Exactly solvable pieces for the SU(3) Heisenberg model on the bond-decorated fluorite net, J = (1/2, 1)

SU(3) spins, each with three colours, sit on the infinite fluorite net with an extra site on every bond. Its 3D cell has eleven sites (A, B1, B2, C1 to C8), and C7(0,0,−1) is C7 shifted by (0,0,−1) cells. Each cell's 16 bonds form two symmetry classes:
class 1, J₁ = 1/2: A–C1, A–C2, A–C3, A–C4, A–C5, A–C6, A–C7(0,0,−1), A–C8 (making eight-arm stars)
class 2, J₂ = 1: B1–C2, B1–C4(0,−1,0), B1–C7, B1–C8(−1,0,0), B2–C1(0,0,−1), B2–C3, B2–C5(1,0,0), B2–C6(0,1,0) (making four-arm stars)
H = Σ J Pᵢⱼ counts each bond once, and Pᵢⱼ swaps two sites' colours. Bound the ground-state energy per site, e.

Decimal bounds are rounded outwards (lower ones down, upper ones up). Gaps and percentages come from the printed numbers.

Let pₖ be the mean of ⟨P⟩ over class k. The classes have 8/11 and 8/11 bonds per site, so e = (4/11)p₁ + (8/11)p₂. An operator inequality on a small piece, averaged over its symmetry copies, constrains p₁ and p₂ in any state. Minimizing e under such constraints gives a lower bound. A piece's sites are numbered as listed. The sum C of all swaps within a set equals Σ (column − row) over the boxes of its Young diagram, which has at most three rows, and subsets' diagrams combine by the Littlewood–Richardson rule. Diagrams are given by row lengths, in the order of the C terms.

Single bonds allow −1 ≤ p₁, p₂ ≤ 1, so e ≥ −12/11, with the optimum p = (−1, −1).

Stars.
(a) On the four-arm star {B1, C2, C7, C4(0,−1,0), C8(−1,0,0)}, P₁₂+P₁₃+P₁₄+P₁₅ = C(1…5) − C(2…5) has minimum −2, at [2,2,1] [2,2] (C = −2, 0) and [3,1,1] [3,1] (C = 0, 2), and next −1, at [4,1] [4] (C = 5, 6). Its four bonds of class 2 give 4p₂ ≥ −2, which the last optimum's −4 violates.
(b) On the eight-arm star {A, C1, C2, C3, C4, C5, C6, C8, C7(0,0,−1)}, P₁₂+P₁₃+P₁₄+P₁₅+P₁₆+P₁₇+P₁₈+P₁₉ = C(1…9) − C(2…9) has minimum −2, at [4,4,1] [4,4] (C = 6, 8), [5,3,1] [5,3] (C = 8, 10), [6,2,1] [6,2] (C = 12, 14) and others, and next −1. Its eight bonds of class 1 give 8p₁ ≥ −2, which the last optimum's −8 violates.
By (a) and (b), e = (2/11)(4p₂) + (1/22)(8p₁) ≥ −4/11 − 1/11 = −5/11, now at p = (−1/4, −1/2).

Trial states give upper bounds.
A group of n sites, antisymmetrized in n colours, has P = −1 inside. Between groups of n and m sites with s colours in common, ⟨P⟩ = s/(nm).
Colour {A, C1, C6} with 1,2,3, {B1, C7, C8(−1,0,0)} with 1,2,3, {B2, C3, C5(1,0,0)} with 1,2,3, {C2} with 1 and {C4} with 1, and repeat in every cell. Then p₁ = (2 × (−1) + 6 × 1/3)/8 = 0 and p₂ = (4 × (−1) + 4 × 1/3)/8 = −1/3, so e ≤ −8/33 < −0.2424.
Random colours have e = 4/11, and the trial state gains 20/33 on that.

Each row keeps the pieces above it, except in the last column. Gaps run from the exact fractions above to the −8/33 of the trial state, relative to that gain.
pieces added | inequalities kept for these pieces (the strongest for each left side) | e ≥ | gap | e ≥ from these and single bonds
single bonds | 4 | −1.0910 | 140% | −1.0910
stars | 3 | −0.4546 | 35% | −0.4546
Of the inequalities kept in all rows together, one isn't printed above, as no bound in the table needs it.

So −0.4546 ≤ e ≤ −0.2424. The trial state leaves slack 2/3 in (a) and 2 in (b). Multiplied by 2/11 and 1/22, that is 57% and 43% of the gap of 7/33. With e ≤ −8/33, the inequalities above force −0.250 ≤ p₁ ≤ 0.334; −0.500 ≤ p₂ ≤ −0.208. Separable pairs have p₂ ≥ 0, so there are entangled bonds in class 2.

With unweighted pieces alone, the bound depends on the number of colours as follows:
colours | inequalities that decide | e ≥
2 | 4p₂ ≥ −1 (four-arm star); 8p₁ ≥ −1 (eight-arm star) | −5/22
3 | 4p₂ ≥ −2 (four-arm star); 8p₁ ≥ −2 (eight-arm star) | −5/11
4 | 4p₂ ≥ −3 (four-arm star); 8p₁ ≥ −3 (eight-arm star) | −15/22
5 | p₂ ≥ −1 (bond); 8p₁ ≥ −4 (eight-arm star) | −10/11
6 | p₂ ≥ −1 (bond); 8p₁ ≥ −5 (eight-arm star) | −21/22
8 | p₂ ≥ −1 (bond); 8p₁ ≥ −7 (eight-arm star) | −23/22